Consistent marginals for the spin-(½, 1) Ising chain with rhombic anisotropy and a field along z

Each cell n ∈ ℤ has spins aₙ and bₙ of lengths ½ and 1 (ħ = 1), and

H = Σₙ [aˣₙbˣₙ + bˣₙaˣₙ₊₁ − 0.5 [(bˣₙ)² − (bʸₙ)²] − 0.75 (aᶻₙ + bᶻₙ)].

Bound the ground-state energy per cell, e, by requiring a cluster's density matrix to look translation invariant.

Gaps and percentages come from the printed, rounded numbers, unless stated otherwise.

On the consecutive sites a₁, b₁, a₂, b₂ (written a₁…b₂), sharing each term equally among its copies gives

K = (1/2) (aˣ₁bˣ₁ + aˣ₂bˣ₂) + bˣ₁aˣ₂ − (1/4) [(bˣ₁)² − (bʸ₁)² + (bˣ₂)² − (bʸ₂)²] − (3/8) (aᶻ₁ + aᶻ₂ + bᶻ₁ + bᶻ₂),

whose translates add up to H. The sectors of K begin at −1.63262 for even parity of the number of steps down from all spins up and −1.564 for odd. So e ≥ −1.6327 (bounds are verified and rounded outwards). Averaged over translations, the true state has the same reduced density matrix (marginal) on a₁b₁ and a₂b₂, and minimizing ⟨K⟩ under that condition raises the bound to −1.5851. To see what matters, each row below requires one more operator to have the same mean on all its copies in the cluster. Each was picked for its gain and simplicity, from up to 13 tried at that step.

operator | copies' means in the previous optimal density matrix | e ≥ | part of the full gain so far | lost if only this row is dropped (from unrounded values)
(bᶻₙ)² | 0.74, 0.90 | −1.6094 | 49% | 31%
aᶻₙ | 0.39, 0.24 | −1.5881 | 94% | 46%
bᶻₙ | 0.52, 0.61 | −1.5855 | 99% | 6%

The multipliers of these conditions add terms that cancel between translates. Rounded, they give the certificate

K′ = 0.5 aˣ₁bˣ₁ + 0.5 aˣ₂bˣ₂ + bˣ₁aˣ₂ − 0.25 [(bˣ₁)² − (bʸ₁)²] − 0.25 [(bˣ₂)² − (bʸ₂)²] − 0.1 aᶻ₁ − 0.65 aᶻ₂ − 0.4 bᶻ₁ − 0.35 bᶻ₂ − 0.2 (bᶻ₁)² + 0.2 (bᶻ₂)².

The sectors of K′ begin at −1.5885 for even parity and −1.551 for odd. So e ≥ −1.5885. The last row's −1.5855 uses the multipliers before rounding, and the full −1.5851 uses all the conditions, in separate certificates.

On a₁…a₃, equal shares give −1.5902, and equal marginals on a₁b₁a₂ and a₂b₂a₃ give −1.5751.

operator | copies' means in the previous optimal density matrix | e ≥ | part of the full gain so far | lost if only this row is dropped (from unrounded values)
aᶻₙ(bᶻₙ)² | 0.32, 0.24 | −1.5809 | 62% | under 0.1%
(bᶻₙ)²aᶻₙ₊₁ | 0.247, 0.317 | −1.5760 | 94% | under 0.1%
aᶻₙ | 0.280, 0.286, 0.280 | −1.5759 | 95% | 4%
aˣₙbˣₙ | −0.337, −0.335 | −1.5759 | 95% | 5%
bˣₙaˣₙ₊₁ | −0.333, −0.338 | −1.5751 | 100% | 5%

Rounded, the multipliers of these conditions give

K″ = 0.3 aˣ₁bˣ₁ + 0.7 aˣ₂bˣ₂ + 0.7 bˣ₁aˣ₂ + 0.3 bˣ₂aˣ₃ − 0.25 [(bˣ₁)² − (bʸ₁)²] − 0.25 [(bˣ₂)² − (bʸ₂)²] − 0.1 aᶻ₁ − 0.55 aᶻ₂ − 0.1 aᶻ₃ − 0.375 bᶻ₁ − 0.375 bᶻ₂.

The multiplier of aᶻₙ(bᶻₙ)² rounds to zero. The multiplier of (bᶻₙ)²aᶻₙ₊₁ rounds to zero. The sectors of K″ begin at −1.57611 for even parity and −1.550 for odd. So e ≥ −1.5762. The last row's −1.5751 uses the multipliers before rounding, in a separate certificate.

Matrix-product states of bond dimension χ give e ≤ −1.5602 (χ = 2) and −1.5603 (χ = 4 to 32). The best product state found has −1.5476, so the correlation energy is about 0.0127. The table's three lower bounds impose no condition, equal means for the terms of H, and equal marginals. The gap from the third to −1.5603 is given relative to the correlation energy.

best cluster tried of each length | states | no condition | terms of H | marginals | gap | time
a₁b₁a₂ | 12 | −1.611 | −1.611 | −1.611 | 399% | 0.01 s
a₁…b₂ | 36 | −1.6327 | −1.5852 | −1.5851 | 195% | 0.03 s
a₁…a₃ | 72 | −1.5902 | −1.5751 | −1.5751 | 117% | 0.04 s
a₁…b₃ | 216 | −1.602 | −1.5701 | −1.5701 | 77% | 0.3 s
a₁…a₄ | 432 | −1.582 | −1.5670 | −1.5670 | 53% | 2 s

Hence −1.5670 ≤ e ≤ −1.5603. The lower bound comes from the marginals on a₁…a₄, by a separate certificate that is not printed. On a₁…a₄, operators outside H add nothing to the digits of −1.5670.

uncertified mean | optimum on 4 spins | on 7 | trial state
aˣₙbˣₙ | −0.335 | −0.339 | −0.351
bˣₙaˣₙ₊₁ | −0.335 | −0.339 | −0.351
(bˣₙ)² − (bʸₙ)² | 0.557 | 0.548 | 0.542
aᶻₙ | 0.285 | 0.268 | 0.247
bᶻₙ | 0.565 | 0.552 | 0.535
(bᶻₙ)² | 0.794 | 0.779 | 0.763

The optimum has entropy under 0.01 bits on a₁…b₂ but 0.83 on a₁b₁, a drop that no translation-invariant state can have. On a₁…a₄ the drop is 0.92 bits.

With coefficient g on O = aᶻₙ + bᶻₙ, equal marginals within a₁…b₃ and freshly optimized trial states with χ ≤ 16 give:

g | e ≥ | e ≤ | product state | gap | ⟨O⟩ at the optimum | in the trial state
−0.375 | −1.34940 | −1.34889 | −1.34783 | 48% | 0.371 | 0.365
−0.75 | −1.5701 | −1.5603 | −1.5476 | 77% | 0.827 | 0.782
−1.125 | −1.9603 | −1.9547 | −1.8771 | 7.2% | 1.206 | 1.228
−1.5 | −2.4443 | −2.4429 | −2.3335 | 1.3% | 1.351 | 1.356
−2.25 | −3.49831 | −3.49814 | −3.42989 | 0.25% | 1.440 | 1.440